Completing the square for a quadratic-plus-quartic potential in three dimensions

(a) A particle in three dimensions has H = −∇² + V with V = r⁴/4 − r² (ħ²/2m = 1). E₀ is its lowest energy with angular momentum ℓ = 1. Bound E₀ from below by factorizing H, and from above by a trial state.
(b) As in (a), with V = 2r⁴ − r².

Bounds are rounded outwards (lower ones down, upper ones up). Gaps, and the percentages by which bounds miss, come from the rounded numbers as printed.

(a) Writing ψ = rYf(r), with Y a spherical harmonic, makes f a radial function in 5 dimensions, with ∇²f = f″ + 4f′/r and weight r⁴.

For real W(r), integrating ‖f′ + Wf‖² by parts gives H = A†A + U, with A = d/dr + W and U = V + div W − W², where div W = W′ + 4W/r (it is enough to treat f that vanish near r = 0). As A†A ≥ 0, E₀ ≥ inf U, and a number lies under U if the difference can be written with no negative term.

With W = ar, U = r⁴/4 − (a² + 1)r² + 5a, and inf U is largest near a = 0.778. For W = 2r/3,
  div W = 10/3 and W² = 4r²/9
  U = r⁴/4 − 13r²/9 + 10/3
  U − 101/81 = r⁴/4 − 13r²/9 + 169/81 = (1/4)(r² − 26/9)² ≥ 0
so E₀ ≥ 101/81 > 1.2469.

With W = br² + a/r, U = (1/4 − b²)r⁴ − r² + (6b − 2ab)r + (3a − a²)/r², and inf U is largest near a = 0.135 and b = 0.450. For W = 9r²/20 + 27/(200r),
  div W = 27r/10 + 81/(200r²) and W² = 81r⁴/400 + 243r/2000 + 729/(40000r²)
  U = 19r⁴/400 − r² + 5157r/2000 + 15471/(40000r²)
  r²(U − 201/100) = 19r⁶/400 − r⁴ + 5157r³/2000 − 201r²/100 + 15471/40000 = (r − 1)²[(r − 2)²(19r²/400 + 57r/200 + 17011/184000) + (9/184000)(r − 52/3)²] + r/2000 + 91/40000 ≥ 0
so E₀ ≥ 201/100 = 2.01.

With W = kr² + br + a, U = (1/4 − k²)r⁴ − 2bkr³ − (2ak + b² + 1)r² + (6k − 2ab)r + 5b − a² + 4a/r, and inf U is largest near a = 0.289, b = −0.207 and k = 0.500. For W = r²/2 − 5r/24 + 7/24,
  div W = 3r − 25/24 + 7/(6r) and W² = r⁴/4 − 5r³/24 + 193r²/576 − 35r/288 + 49/576
  U = 5r³/24 − 769r²/576 + 899r/288 − 649/576 + 7/(6r)
  r(U − 81/40) = 5r⁴/24 − 769r³/576 + 899r²/288 − 9077r/2880 + 7/6 = (5/24)(r² − 769r/240 + 47/20)² + (959/276480)(r − 1980/959)² + 313/230160 ≥ 0
so E₀ ≥ 81/40 = 2.025.

Upper bound. The mean energy of any trial state is at least E₀. The state f = e^(−ar²/2) has ⟨rⁿ⁺²⟩/⟨rⁿ⟩ = (n + 5)/(2a), and kinetic energy 5a/2. So ⟨H⟩ = 5a/2 + 35/(16a²) − 5/(2a), which has a minimum near a = 0.934, and a = 1 gives E₀ ≤ 5/2 + 35/16 − 5/2 = 35/16 = 2.1875.

A more flexible state does better. Take f = (1 + 2r²/3)φ with φ = e^(−2r²/3), so that f′/φ = −8r³/9. Averaging over the normalized φ², ⟨rⁿ⁺²⟩/⟨rⁿ⟩ = 3(n + 5)/8, so ⟨r²⟩ = 15/8, ⟨r⁴⟩ = 315/64, ⟨r⁶⟩ = 8505/512 and ⟨r⁸⟩ = 280665/4096. Then
  norm = ⟨4r⁴/9 + 4r²/3 + 1⟩ = 35/16 + 5/2 + 1 = 91/16
  kinetic = ⟨64r⁶/81⟩ = 105/8
  potential = ⟨r⁸/9 − r⁶/9 − 13r⁴/12 − r²⟩ = 31185/4096 − 945/512 − 1365/256 − 15/8 = −5895/4096
and E₀ ≤ (105/8 − 5895/4096)/(91/16) = 47865/23296 < 2.0547.

So 2.0250 ≤ E₀ ≤ 2.0547, a gap of 0.98% of the height above the bottom of the well (3.04). Numerically (uncertified) E₀ ≈ 2.04065. On the same scale the lower bounds 1.2469, 2.0100 and 2.0250 miss it by 26%, 1.0% and 0.51%, and the upper bounds 2.1875 and 2.0547 by 4.8% and 0.46%. In the numerical state, and for the last W, ⟨A†A⟩ makes up 1% of E₀ − 81/40 and ⟨U − 81/40⟩ the other 99%.

(b) With W = ar, U = 2r⁴ − (a² + 1)r² + 5a, and inf U is largest near a = 2.00. For W = 2r,
  div W = 10 and W² = 4r²
  U = 2r⁴ − 5r² + 10
  U − 55/8 = 2r⁴ − 5r² + 25/8 = 2(r² − 5/4)² ≥ 0
so E₀ ≥ 55/8 = 6.875.

With W = br² + a, U = (2 − b²)r⁴ − (2ab + 1)r² + 6br − a² + 4a/r, and inf U is largest near a = 0.694 and b = 1.37. For W = 41r²/30 + 7/10,
  div W = 41r/5 + 14/(5r) and W² = 1681r⁴/900 + 287r²/150 + 49/100
  U = 119r⁴/900 − 437r²/150 + 41r/5 − 49/100 + 14/(5r)
  r(U − 193/25) = 119r⁵/900 − 437r³/150 + 41r²/5 − 821r/100 + 14/5 = (r − 2)²[(r − 1)²(119r/900 + 22/75) + (1/2)(r − 157/180)² + 11/15228] + (34969/338400)(r − 186/187)² ≥ 0
so E₀ ≥ 193/25 = 7.72.

Upper bound. The state f = e^(−ar²/2) has ⟨rⁿ⁺²⟩/⟨rⁿ⟩ = (n + 5)/(2a), and kinetic energy 5a/2. So ⟨H⟩ = 5a/2 + 35/(2a²) − 5/(2a), which has a minimum near a = 2.27, and a = 7/3 gives E₀ ≤ 35/6 + 45/14 − 15/14 = 335/42 < 7.977.

A more flexible state does better. Take f = (1 + 5r²/6)φ with φ = e^(−3r²/2), so that f′/φ = −5r³/2 − 4r/3. Averaging over the normalized φ², ⟨rⁿ⁺²⟩/⟨rⁿ⟩ = (n + 5)/6, so ⟨r²⟩ = 5/6, ⟨r⁴⟩ = 35/36, ⟨r⁶⟩ = 35/24 and ⟨r⁸⟩ = 385/144. Then
  norm = ⟨25r⁴/36 + 5r²/3 + 1⟩ = 875/1296 + 25/18 + 1 = 3971/1296
  kinetic = ⟨25r⁶/4 + 20r⁴/3 + 16r²/9⟩ = 875/96 + 175/27 + 40/27 = 14755/864
  potential = ⟨25r⁸/18 + 95r⁶/36 + r⁴/3 − r²⟩ = 9625/2592 + 3325/864 + 35/108 − 5/6 = 2285/324
and E₀ ≤ (14755/864 + 2285/324)/(3971/1296) = 62545/7942 < 7.876.

So 7.720 ≤ E₀ ≤ 7.876, a gap of 2.0% of the height above the bottom of the well (7.99). Numerically (uncertified) E₀ ≈ 7.8632. On the same scale the lower bounds 6.875 and 7.720 miss it by 12% and 1.8%, and the upper bounds 7.977 and 7.876 by 1.4% and 0.16%. In the numerical state, and for the last W, ⟨A†A⟩ makes up 5% of E₀ − 193/25 and ⟨U − 193/25⟩ the other 95%.